Temple's bound for H₈⁷⁺ as a piece of the triangular lattice

Nuclei 1–8, each of charge 1, are fixed in the xy plane at (0,1), (0,3), (1,0), (1,2), (3,0), (3,2), (4,1) and (4,3), with x in units of 1.5 and y in units of 1.5√3. An electron in ℝ³, at distances r₁, …, r₈ from them, has H = −½Δ − 1/r₁ − … − 1/r₈ in atomic units. We enclose its ground energy E from a trial function's mean ⟨H⟩ and variance σ².

Bounds are rounded outwards (lower ones down, upper ones up), and gaps come from the printed numbers. Each basis's ⟨H⟩ and Eckart's numerator are rounded up, and ρ and Eckart's denominator down.

The point group C₂v makes the sites within {1,7}, {2,8}, {3,5} and {4,6} equivalent. The distances, which the sums use unrounded, are
site | to 1 | to 2 | to 3 | to 4 | to 5 | to 6 | to 7 | to 8 | others' charge/distance, summed | ⟨H⟩ in its 1s orbital
1 | 0 | 5.20 | 3 | 3 | 5.20 | 5.20 | 6 | 7.94 | 1.54 | −2.03
2 | 5.20 | 0 | 7.94 | 3 | 9 | 5.20 | 7.94 | 6 | 1.25 | −1.74
3 | 3 | 7.94 | 0 | 5.20 | 3 | 6 | 5.20 | 9 | 1.46 | −1.95
4 | 3 | 3 | 5.20 | 0 | 6 | 3 | 5.20 | 5.20 | 1.74 | −2.23

The ground state has no node, so the group leaves it unchanged, and all trial functions below are invariant too. If ρ is at most the next level of that symmetry, then ⟨(H−E)(H−ρ)⟩ ≥ 0, so E ≥ ⟨H⟩ − σ²/(ρ − ⟨H⟩) once ⟨H⟩ < ρ. Birman–Schwinger with N Sturmian shells on each of the 8 sites and a bounded tail certifies these floors under the first three such levels:
N | lowest | second | third | time
2 | −5.56 | −5.56 | −5.56 | 20 ms
4 | −2.98 | −2.95 | −2.92 | 30 ms
6 | −2.46 | −2.34 | −2.21 | 90 ms
8 | −2.37 | −2.19 | −2.02 | 0.3 s
12 | −2.342 | −2.134 | −1.938 | 3.3 s
So take ρ = −2.14.

As a first trial function u, add up
3e^(−0.8rᵢ²) for i = 1,7;
−e^(−0.1rᵢ²) + e^(−0.8rᵢ²) for i = 2,8;
e^(−0.8rᵢ²) for i = 3,5;
2e^(−0.1rᵢ²) + 10e^(−0.8rᵢ²) for i = 4,6.
With T = −½Δ and V = T − H, normalized u has ⟨T⟩ = 0.505, ⟨V⟩ = 2.759, ‖Tu‖² = 0.825, 2⟨Tu,Vu⟩ = 3.736 and ⟨V²⟩ = 8.456. So ⟨H⟩ is in [−2.254, −2.253] and σ² = ‖Hu‖² − ⟨H⟩² ≈ 0.825 − 3.736 + 8.456 − 5.080, from unrounded integrals, is at most 0.466, which gives E ≥ −2.254 − 0.466/0.113 ≥ −6.38.

Now give each site Gaussians with exponents 0.02×2.5ʲ, j = 0–31 for s, 1–10 for p, 1–6 for d and 2–4 for f, and keep their combinations of that symmetry; the interval integrals take 25 s. Temple uses the Ritz vector, and Lehmann's bound is Temple's maximized over the basis, which grows in j or in angular momentum, whichever gives the smaller σ². The split is the percentage of σ² within 0.12 of a site, from 0.12 to 1.2, and beyond 1.2 (uncertified).
basis | size | ⟨H⟩ | σ² ≤ | split | Temple | Lehmann | its gap/(−E)
s, j≤3 | 16 | −2.260 | 0.282 | 34/53/13 | −4.61 | −4.44 | 93%
s, j≤6 | 28 | −2.314 | 0.216 | 80/15/5 | −3.56 | −3.35 | 44%
s, j≤10 | 44 | −2.316 | 0.0570 | 71/9/20 | −2.64 | −2.62 | 13%
s, j≤15 | 64 | −2.316 | 0.0205 | 21/23/56 | −2.44 | −2.42 | 4.5%
sp, j≤15 | 144 | −2.3313 | 0.00740 | 54/7/39 | −2.370 | −2.369 | 1.6%
sp, j≤20 | 164 | −2.3313 | 0.00385 | 12/14/74 | −2.352 | −2.350 | 0.80%
spd, j≤20 | 236 | −2.33304 | 0.000839 | 50/14/36 | −2.3374 | −2.3368 | 0.16%
spdf, j≤20 | 284 | −2.33313 | 0.000461 | 88/3/9 | −2.3356 | −2.3355 | 0.10%
spdf, j≤25 | 304 | −2.333138 | 0.000102 | 47/14/39 | −2.33367 | −2.33356 | 0.018%
spdf, j≤31 | 328 | −2.333138 | 6.27×10⁻⁵ | 15/22/63 | −2.33347 | −2.33336 | 0.0095%
In the last row Temple's bound is 6.27×10⁻⁵/0.193 ≈ 0.00032 under ⟨H⟩, and beats the Sturmian floor −2.342.

Raising the top exponent from 1.8×10⁶ to 1.8×10⁸ divides σ² by 4.5 and lifts Temple's bound by 0.0019, while the unrounded ⟨H⟩ moves by less than 10⁻⁹. A missing cusp costs variance in proportion to (charge × ψ)² at the site. The best ψ has |ψ| = 0.11 at {1,7}, |ψ| = 0.036 at {2,8}, |ψ| = 0.040 at {3,5} and |ψ| = 0.37 at {4,6}, which, counting every site, predicts shares of 8%, 1%, 1% and 90%; within 0.12 of the sites, the row spdf, j≤20 has 8%, 1%, 1% and 90%.

Leaving out some of the 328 functions moves the two unrounded bounds as follows:
left out | ⟨H⟩ rises by | Lehmann falls by
j>10 | 7.4×10⁻⁶ | 0.18
exponents up to 0.05 | 2.6×10⁻⁶ | 2.8×10⁻⁵
p | 0.0012 | 0.013
d | 0.00050 | 0.0069
f | 9.3×10⁻⁵ | 0.0013
those on {1,7} | 0.0051 | 0.0074
those on {2,8} | 0.00062 | 0.0048
those on {3,5} | 0.00075 | 0.00055
those on {4,6} | 0.082 | 0.21

The second level's floor from N = 4, −2.95, is under E itself and can't serve as ρ. With ρ = −2.19 from N = 8, Temple's last gap would be 0.00044 in place of 0.00032. Ignoring symmetry, ρ couldn't exceed the first excited level, about −2.173 (uncertified), which would widen the gap at least 1.2-fold. Lehmann's method with two levels under ρ = −1.94 gives E ≥ −2.33325. Its floor for the second level of this symmetry, with the second Ritz value, puts that level in [−2.12118, −2.12077], which is [0.21195, 0.21248] above E. By Eckart's inequality, at most (⟨H⟩ − E)/(ρ − E) ≤ 0.00012/0.193 ≤ 0.00063 of the last Ritz vector's squared norm lies outside the true state. Altogether −2.33325 ≤ E ≤ −2.333138.